Temple and Schur bounds for Fe₄ as a three-armed star

All 4 sites are Fe³⁺ (s = 5/2). H = Σ J Sᵢ·Sⱼ over 3 bonds (model values, cm⁻¹):
J = 10 on 1–3, 1–4
J = 8 on 1–2
Bound E(S), the lowest energy of total spin S, and find the ground state's spin.

Bounds are rounded outwards (lower ones down, upper ones up), and the squared elements w and the terms of Schur's sum are rounded up. Errors and differences come from the printed numbers.

With S(…) summing spins, H is H₀ = 10 S₁·S(2,3,4) plus V = −2 S₁·S₂. If S(2,4) and S(2,3,4) have spins a and b, H₀ has Kambe's levels ε = −5 b(b+1) + 5 S(S+1) − 43.75. Also −2 S₁·S₂ ≥ −2×(5/2)×(5/2) = −12.5.

By Weyl, a sector's nth level is at least its nth ε − 12.5; ρ is this bound for n = 2. Its first Kambe state has ⟨H⟩ = η ≥ E, where each bond of V adds J × projection factors × the dot product of the groups it joins. V's squared elements w to other states follow from 6j symbols, and only nonzero ones are listed. Temple gives E ≥ η − Σw/(ρ − η) if η < ρ. The Schur complement gives E ≥ L if L < ρ and Σ w/(ε − 12.5 − L) ≤ η − L.

S = 5, 21 multiplets: (a, b) = (5, 15/2) at ε = −212.5, (4, 13/2) at −137.5, (5, 13/2) at −137.5, (3, 11/2) at −72.5, …
  η = −212.5 − 2×(1/3)×(−85/4) = −595/3, between −198.333334 and −198.333333, and ρ = −150.
  To (4, 13/2) at −137.5: w = 2²×50/21 < 9.52381
  To (5, 13/2) at −137.5: w = 2²×50/63 < 3.17461
  Temple: E ≥ −198.333334 − 12.69842/48.333333 ≥ −198.597.
  Schur: L = −198.595 works, as 9.52381/48.595 + 3.17461/48.595 ≤ 0.195984 + 0.065328 = 0.261312 ≤ 0.261666.

S = 4, 24 multiplets: (a, b) = (4, 13/2) at ε = −187.5, (5, 13/2) at −187.5, (3, 11/2) at −122.5, (4, 11/2) at −122.5, …
  η = −187.5 − 2×(4/13)×(−75/4) = −4575/26, between −175.9616 and −175.9615. The lowest ε is degenerate, so Weyl's E ≥ −200 stands.

Diagonalization certifies −198.518832 ≤ E(5) ≤ −198.518831. Errors from that upper end, relative to η − E ≈ −198.333333 + 198.518831 = 0.185498, with Schur and Ritz keeping the lowest Kambe states exactly:
  Weyl: ≥ −225 (14276%)
  Temple: ≥ −198.597 (42%)
  1 state: ≥ −198.595 (41%), ≤ −198.333333 (100%)
  3 states: ≥ −198.51895 (0.064%), ≤ −198.51797 (0.46%)
  6 states: ≥ −198.518832 (<0.01%), ≤ −198.518828 (<0.01%)
With the true second level, about −130.2411, in place of ρ, Temple's formula would give −198.333333 − 12.69842/68.092233 ≈ −198.51982, an error of 0.53%.

For other spins Weyl gives E(3) ≥ −175 from (3, 11/2), E(6) ≥ −165 from (5, 15/2), E(2) ≥ −150 from (2, 9/2), and no less for the rest. That leaves S = 4 and 5 open. With every sector diagonalized, E(5) ≤ −198.518831 and any other spin has E ≥ −177.2824, so 5 is lowest, by at least 21.236431 cm⁻¹.